Magnetization steps of spins 3/2 on a ring of 4 diamonds

All 12 sites have spin s = 3/2. H = Σ J Sᵢ·Sⱼ over 20 bonds:
J = 1 on the path 1–2–…–12, 1–3, 1–11, 1–12, 2–4, 4–6, 5–7, 7–9, 8–10, 10–12
Bound the lowest energy E(S) of each total spin. With M the total Sᶻ, which M are provably the ground state's in H − hM?

Bounds on E(S) are rounded outwards (lower ones down, upper ones up). Gaps, steps and percentages come from the printed numbers.

The polarized state has E(18) = 20×2.25 = 45. A magnon Σ uᵢS⁻ᵢ lowers this by ε if εuᵢ = Σⱼ J sⱼ(uᵢ − uⱼ). Here Σⱼ J sⱼ is 6 on {1,4,7,10} and 4.5 on {2,3,5,6,8,9,11,12}, which leads to ε(ε − 3)(ε − 6)⁵(ε − 9)(ε² − 9ε + 9)² = 0. The largest ε is 9. With each spin split into 2s spins 1/2, magnons are bosons whose hard cores and SᶻSᶻ repulsion (J > 0) only raise the energy, so E(18 − k) ≥ 45 − 9k, and ε is the saturation field. A mode with this ε has u = 2 on {1,4,7,10} and −1 on {2,3,5,6,8,9,11,12}.

For S = 6, split H − 1.5M into solvable pieces and their symmetry images, whose minima add up to a lower bound. S(A) sums the spins on the sites A, and a ⊗ b → c gives the sizes of two spins and of their sum. M′ is a piece's own M:
  0.5 S₁·S(2,3,11,12) is least at 3/2 ⊗ 6 → 9/2: 0.5×(−10.5) = −5.25; likewise S₄·S(2,3,5,6), S₇·S(5,6,8,9) and S₁₀·S(8,9,11,12)
  0.25 S(1,2,3)² − 0.75M′ is least at spin 1/2: 0.25×0.75 − 0.75×(1/2) = −0.1875 [8 images]
Bonds in several pieces get their full J: 2×0.5 = 1 on 1–2, 2–3 (and bonds equivalent by symmetry). The pieces' fields total 2×0.75 = 1.5 on every site. Subtract the squares' s(s+1) terms, 22.5. The sum is −4×5.25 − 8×0.1875 − 22.5 = −45, so at M = S, E(S) ≥ −45 + 1.5S.

A moment bound minimizes ⟨H⟩ requiring only ⟨O†O⟩ ≥ 0 for spin polynomials O of a given degree (at degree 3, scalars and vectors on connected sites), and that S² acts as S(S+1) in the moments used. From degree 2 it also uses two facts about a sector's lowest state: ⟨[H, Sᵢ·Sⱼ×Sₖ]⟩ = 0, and ⟨[O, [H, O]]⟩ ≥ 0 for O = Σ c Sᵢ·Sⱼ. At S = 6 the sizes are 7 (<0.1 s), 109 (0.1 s) and 327 (0.3 s) moments. Certified bounds on E(S), with the pieces retuned for each S:
S | multiplets | magnons ≥ | pieces ≥ | degree 1 ≥ | degree 2 ≥ | degree 3 ≥ | trial ≤
17 | 11 | 36.000 | 36.000 | 16.499 | 35.777 | 35.999 | 36.000
16 | 66 | 27.000 | 27.000 | 7.999 | 27.052 | 27.333 | 27.385
15 | 286 | 18.000 | 18.000 | −0.001 | 18.826 | 19.154 | 19.230
14 | 989 | 9.000 | 9.000 | −7.501 | 11.099 | 11.457 | 11.546
13 | 2871 | 0.000 | 2.000 | −14.501 | 3.874 | 4.243 | 4.342
12 | 7216 | −9.000 | −5.000 | −21.001 | −2.848 | −2.482 | −2.379
11 | 16,016 | −18.000 | −12.000 | −27.001 | −9.065 | −8.714 | −8.611
10 | 31,812 | −27.000 | −19.000 | −32.501 | −14.777 | −14.450 | −14.354
9 | 57,068 | −36.000 | −24.000 | −37.501 | −19.980 | −19.690 | −19.603
8 | 93,016 | −45.000 | −29.000 | −42.001 | −24.670 | −24.431 | −24.357
7 | 138,216 | −54.000 | −33.500 | −44.992 | −28.843 | −28.670 | −28.613
6 | 187,396 | −63.000 | −36.000 | −44.800 | −32.426 | −32.373 | −32.366
5 | 231,308 | −72.000 | −37.500 | −44.357 | −32.815 | −32.704 | −32.316
4 | 258,192 | −81.000 | −39.000 | −43.661 | −32.903 | −32.777 | −32.288
3 | 256,816 | −90.000 | −40.500 | −42.709 | −32.725 | −32.591 | −32.191
2 | 220,286 | −99.000 | −42.000 | −41.494 | −32.283 | −32.146 | −32.127
1 | 149,226 | −108.000 | −42.000 | −39.989 | −31.576 | −31.437 | −31.027
0 | 52,844 | −117.000 | −42.000 | −37.501 | −30.594 | −30.463 | −29.837

Relative to the spectrum's width, about 45 + 32.366 = 77.366, the worst gaps to the trial energies are 113% for magnons (at S = 0), 16% for pieces (at S = 0), 25% for degree 1 (at S = 17), 0.98% for degree 2 (at S = 0) and 0.81% for degree 3 (at S = 0).

M = S is lowest wherever its trial energy − hS is below the lower bound − hS′ of every other spin S′. That proves these steps below saturation:
  M = 6 between h = −32.366 + 32.704 = 0.338 and −28.67 + 32.366 = 3.696
  M = 7 between h = −28.613 + 32.373 = 3.76 and −24.431 + 28.613 = 4.182
  M = 8 between h = −24.357 + 28.67 = 4.313 and −19.69 + 24.357 = 4.667
  M = 9 between h = −19.603 + 24.431 = 4.828 and −14.45 + 19.603 = 5.153
  M = 10 between h = −14.354 + 19.69 = 5.336 and −8.714 + 14.354 = 5.64
  M = 11 between h = −8.611 + 14.45 = 5.839 and −2.482 + 8.611 = 6.129
  M = 12 between h = −2.379 + 8.714 = 6.335 and 4.243 + 2.379 = 6.622
  M = 13 between h = 4.342 + 2.482 = 6.824 and 11.457 − 4.342 = 7.115
  M = 14 between h = 11.546 − 4.243 = 7.303 and 19.154 − 11.546 = 7.608
  M = 15 between h = 19.23 − 11.457 = 7.773 and 27.333 − 19.23 = 8.103
  M = 16 between h = 27.385 − 19.154 = 8.231 and 36 − 27.385 = 8.615
  M = 17 between h = 36 − 27.333 = 8.667 and 45 − 36 = 9
The widest of these, at 1/3 of the full M, spans 37% of the saturation field. With the upper and lower bounds swapped, the same test shows that S = 0, 1 and 2 are never lowest at any h ≥ 0. The table leaves M = 3, 4 and 5 undecided.